Hydrogen near a hard hyperbolic hollow

Let r₁ and r₂ be the distances from z = −3 and z = 3 on the axis. An electron is kept to r₁ − r₂ > 1.5, with ψ = 0 on the boundary and H = −½∇² − 1/r₂, in atomic units. Enclose E, the lowest level with L_z = 2, in the 3D continuum.

Bounds are rounded outwards (lower ones down, upper ones up), as are the least and greatest ratios before they are added. Gaps come from the printed numbers.

Removing the wall gives E ≥ −1/18.

With ξ, η = (r₁ ± r₂)/6 and ψ = (x + iy)² f(ξ)g(η), 2r₁r₂(H − ε)ψ/ψ = α(ξ) + β(η), where
  αf = (1 − ξ²)f″ − 6ξf′ − (18εξ² + 6ξ)f,
  βg = (η² − 1)g″ + 6ηg′ + (18εη² − 6η)g.
For positive f and g that vanish at the wall, min α + min β ≥ 0 proves E ≥ ε, and max α + max β ≤ 0 proves E ≤ ε, since (H − ε)ψ/ψ then has one sign (Barta). Write ε = −p²/18. Put t = (ξ − 1)/(ξ + 1) in f and η = 1 − 0.75t in g, with derivatives in t from now on. The form f = e^(−pξ)(ξ + 1)^σ u(t), with σ = 3/p − 3, keeps α bounded. When a quotient's numerator and denominator are expanded in t^j(1 − t)^(n − j), it is a weighted mean of the ratios of their coefficients.

At p = 0.747:
  62001αu = −(62001t − 124002t² + 62001t³)u″ − (186003 − 183266.988t − 187995t²)u′ − (248511.401991 + 190003t)u,
  u = 3 + 2t,
  α = (−1117540.205973 − 700497.827982t − 4016t²)/[62001(3 + 2t)],
  with ratios −1117540.205973/186003 ≈ −6.008, −2935578.239928/496008 ≈ −5.918, −1822054.033955/310005 ≈ −5.877.
  12βg = −(32t − 12t²)g″ − (96 − 72t)g′ − (78.696108 − 64.044162t + 3.76656075t²)g, and a finite β needs g″(1) = −(6/5)g′(1),
  g = (1 − t)(36 − 21t + 6t² − t³) = 36 − 57t + 27t² − 7t³ + t⁴,
  β = (2638.940112 − 1585.7919t + 399.299763t² + 110.05885575t³ − 86.6435265t⁴ + 3.76656075t⁵)/[12(36 − 21t + 6t² − t³)],
  with ratios 2638.940112/432 ≈ 6.109, 11608.90866/1908 ≈ 6.084, 20445.533283/3384 ≈ 6.042, 18182.60786475/3012 ≈ 6.037, 8182.906434/1344 ≈ 6.088, 1479.629865/240 ≈ 6.165.
Since −6.01 + 6.03 > 0, E ≥ −0.031001.

At p = 0.739:
  546121αu = −(546121t − 1092242t² + 546121t³)u″ − (1638363 − 1549301.676t − 1703395t²)u′ − (2292888.339359 + 1770363t)u,
  u = 3 + 2t,
  α = (−10155391.018077 − 6798262.326718t − 133936t²)/[546121(3 + 2t)],
  with ratios −10155391.018077/1638363 ≈ −6.198, −27109044.362872/4368968 ≈ −6.205, −17087589.344795/2730605 ≈ −6.258.
  12βg = −(32t − 12t²)g″ − (96 − 72t)g′ − (78.553452 − 63.830178t + 3.68631675t²)g,
  g = (1 − t)(36 − 21t + 6t² − t³) = 36 − 57t + 27t² − 7t³ + t⁴,
  β = (2644.075728 − 1596.4911t + 407.538147t² + 106.94717175t³ − 85.9480785t⁴ + 3.68631675t⁵)/[12(36 − 21t + 6t² − t³)],
  with ratios 2644.075728/432 ≈ 6.121, 11623.88754/1908 ≈ 6.092, 20462.331027/3384 ≈ 6.047, 18191.37229275/3012 ≈ 6.040, 8184.974946/1344 ≈ 6.090, 1479.808185/240 ≈ 6.166.
Since −6.19 + 6.17 < 0, E ≤ −0.030340.

Polynomials fitted to flatten α and β do better, and are checked exactly. Numerical solutions guide the fits and each ε. The ranges are taken at ε ≈ E, and gaps are relative to the free level's binding 1/18.
degree | range of α | range of β | lower | upper | relative gap | seconds
2 | 2.7e-4 | 3.2 | −0.0349 | −0.0273 | 0.14 | 0.09
3 | 1.7e-7 | 0.37 | −0.03144 | −0.03053 | 0.016 | 0.1
4 | 4.7e-9 | 0.014 | −0.030674 | −0.030642 | 5.8e-4 | 0.07
6 | 1.5e-11 | 9.9e-5 | −0.03065630 | −0.03065607 | 4.1e-6 | 0.09
8 | 1.7e-13 | 2.8e-6 | −0.0306561870 | −0.0306561808 | 1.1e-7 | 0.1
α and β approach the separation constants −6.074 and 6.074 (uncertified).

Scaling the wall and both foci together:
nucleus's z | lower | upper
2.1 | −0.028214 | −0.028213
2.7 | −0.029800 | −0.029799
3 | −0.030657 | −0.030656
4.2 | −0.034459 | −0.034458